A ring of 26 squares around 1/10 of a flux quantum

A B · · · ·
C D E F G ·
H ○ I J K L
M ○ N O P Q
R S T U V W
X Y Z · · ·

A flux f = 1/10 threads the hole ○, and the lettered unit squares are field-free, with Neumann walls. Bound the lowest eigenvalue λ₁ of the continuum magnetic Laplacian.

Bounds, including those on the difference between two levels, are rounded outwards (lower ones down, upper ones up). Gaps and that difference come from the printed bounds.

For an upper bound, let ψ have constant modulus, and let its phase change only across the strips from the hole to the outside: H and M of length 1; BD and SY of length 2; IJKL and NOPQ of length 4. They add like resistors, to Σ1/length = 7/2, so λ₁ ≤ (π/5)²/(26×7/2) ≤ 0.00434.

From below, split ψ into its means on the squares and a remainder, which costs at least π². That gives 1/λ₁ ≤ 1/a + 1/π², where a is the lowest level of the squares' graph Laplacian, with the phase π/5 on RS and XY. Less 0.00195, that matrix has these Gaussian pivots:

square | neighbours | diagonal | pivot
A | B C | 1.99805 | 1.998
B | A D | 1.99805 | 1.498
C | A D H | 2.99805 | 2.330
D | B C E | 2.99805 | 1.566
E | D F I | 2.99805 | 2.360
F | E G J | 2.99805 | 2.574
G | F K | 1.99805 | 1.610
H | C M | 1.99805 | 1.291
I | E J N | 2.99805 | 2.461
J | F I K O | 3.99805 | 2.911
K | G J L P | 3.99805 | 2.793
L | K Q | 1.99805 | 1.640
M | H R | 1.99805 | 1.206
N | I O T | 2.99805 | 2.471
O | J N P U | 3.99805 | 2.957
P | K O Q V | 3.99805 | 3.022
Q | L P W | 2.99805 | 1.842
R | M S X | 2.99805 | 2.160
S | R T Y | 2.99805 | 2.535
T | N S U Z | 3.99805 | 3.062
U | O T V | 2.99805 | 2.077
V | P U W | 2.99805 | 1.820
W | Q V | 1.99805 | 0.472
X | R Y | 1.99805 | 1.407
Y | S X Z | 2.99805 | 1.390
Z | T Y | 1.99805 | 5.3×10⁻⁵

All 26 are positive, so a > 0.00195 and λ₁ ≥ 0.00194. On Crouzeix–Raviart triangles of diameter h:

h | edges | Liu's bound | linear Ritz | gap/Ritz | time
1 | 171 | 0.00209 | 0.00256 | 18% | 30 ms
1/2 | 654 | 0.00222 | 0.00241 | 7.9% | 70 ms
1/4 | 2556 | 0.002274 | 0.002350 | 3.2% | 0.1 s
1/8 | 10104 | 0.002296 | 0.002327 | 1.3% | 0.6 s

Given Liu's bound on a higher level, Lehmann–Goerisch with quartic elements encloses two.

f | graph bound | given | λ₁ | λ₂ | strips' bound
1/16 | 0.000765 | λ₃ ≥ 0.269 | 0.0009077 to 0.0009078 | 0.1981 to 0.1982 | π²/5824 ≤ 0.00170
1/10 | 0.00194 | λ₃ ≥ 0.275 | 0.002311 to 0.002312 | 0.1912 to 0.1913 | π²/2275 ≤ 0.00434
1/8 | 0.00302 | λ₃ ≥ 0.279 | 0.003594 to 0.003595 | 0.1856 to 0.1858 | π²/1456 ≤ 0.00678
1/4 | 0.0115 | λ₃ ≥ 0.302 | 0.01370 to 0.01371 | 0.1540 to 0.1541 | π²/364 ≤ 0.0272
3/8 | 0.0231 | λ₃ ≥ 0.318 | 0.02733 to 0.02734 | 0.1251 to 0.1252 | 9π²/1456 ≤ 0.0611
7/16 | 0.0279 | λ₃ ≥ 0.322 | 0.03292 to 0.03293 | 0.1155 to 0.1156 | 7π²/832 ≤ 0.0831
1/2 | 0.0299 | λ₃ ≥ 0.324 | 0.03517 to 0.03518 | 0.1119 to 0.1120 | π²/91 ≤ 0.109

At f = 1/2 they avoid crossing by 0.0767 to 0.0769, and the lower quartic state has these probabilities, in percent and uncertified:

1.4 1.8   ·   ·   ·   ·
0.9 1.9 3.7 4.9 5.6   ·
0.1   ○ 4.4 5.2 5.8 6.3
0.4   ○ 4.6 5.3 6.0 6.3
1.7 2.8 4.1 5.2 6.0 6.4
2.4 3.0 3.8   ·   ·   ·